Young-diagram inequalities for the SU(3) ladder with staggered dimerization

For each n ∈ ℤ, the sites aₙ and bₙ have three states (colours), P swaps two sites, and

H = Σₙ [4 P(bₙ, aₙ₊₁) + P(aₙ, bₙ₊₁) + 2 P(aₙ, bₙ)].

Bound the ground-state energy per cell, e, in exact rationals.

Bounds and percentage ranges are rounded outwards (lower ends down, upper ends up). The gap and percentages come from the printed bounds.

Averaged over n, let x = ⟨P(bₙ, aₙ₊₁)⟩, y = ⟨P(aₙ, bₙ₊₁)⟩ and z = ⟨P(aₙ, bₙ)⟩, so that e = 4x + y + 2z. A block here is two groups of sites, with one coupling inside each and one between them. The sum P(A) of all swaps in a group equals Σ(column − row) over the boxes of its Young diagram, which has at most three rows and is written by row lengths. The swaps across are P(A; B) = P(A ∪ B) − P(A) − P(B), and α⊗β → γ gives the diagrams of A, B and A ∪ B. A block's lowest level is a linear inequality on the means, and a linear program combines these.

Single bonds give x ≥ −1, y ≥ −1 and z ≥ −1, so e ≥ −4 − 1 − 2 = −7. Such blocks of three gain nothing in x, y and z alone.

Blocks of four sites:
- P(a₁, a₂; b₁, b₂) is least for [11]⊗[2] → [211], at −2 + 1 − 1 = −2, tied with [2]⊗[11] → [211] and [2]⊗[2] → [22], so x + y + 2z ≥ −2 (the last optimum had −4).
Then e = 3x + (x + y + 2z) ≥ −3 − 2 = −5. An optimal point is x = −1, y = −1, z = 0. Such blocks of five or six gain nothing in x, y and z alone.

All two-group blocks of up to six among seven consecutive sites (ordered a₁, b₁, a₂, …), with 9 unknowns, stay at −5.

From above, take products of antisymmetrized blocks. A swap is −1 inside one, and between blocks its mean is the chance of equal colours. Periods of 1, 2, 3 and 4 cells were searched.
- Single sites, repeated every cell: give colour 1 to a₁ and colour 2 to b₁. Then x = 0, y = 0 and z = 0, so e ≤ 0.
- Pairs, repeated every three cells: antisymmetrize b₁a₂ in colours {1, 2}, b₂a₃ in colours {2, 3} and b₃a₄ in colours {1, 3}. Then x = −1, y = 1/4 and z = 1/4, so e ≤ −13/4 = −3.25.
- Up to three sites: nothing lower was found.

Numerically, weighted clusters of 9 sites certify e ≥ −4.112 (1 s), and a matrix-product state of bond dimension 32 certifies e ≤ −4.015 (2 s). The gap between the rational bounds −5 and −13/4 is 1.75, about 28% of the best upper bound's depth below the infinite-temperature energy of 7/3. By the numerical bounds, the rational lower bound's own error is 50 to 57% of that gap.

The matrix-product state has x = −0.905, y = 0.272 and z = −0.333 (uncertified). Its excess over −5 is the sum of each inequality's slack times its multiplier:

inequality | slack | multiplier | product
x ≥ −1 | 0.095 | 3 | 0.285
x + y + 2z ≥ −2 | 0.701 | 1 | 0.701

These products, from the rounded means, add up to 0.986.

With coupling J on the z bonds, e = 4x + y + Jz. The inequalities above give:

J | optimal x, y, z | e ≥
0 to 2 | −1, −1, 0 | −5
2 to 16 | −1, 1, −1 | −3 − J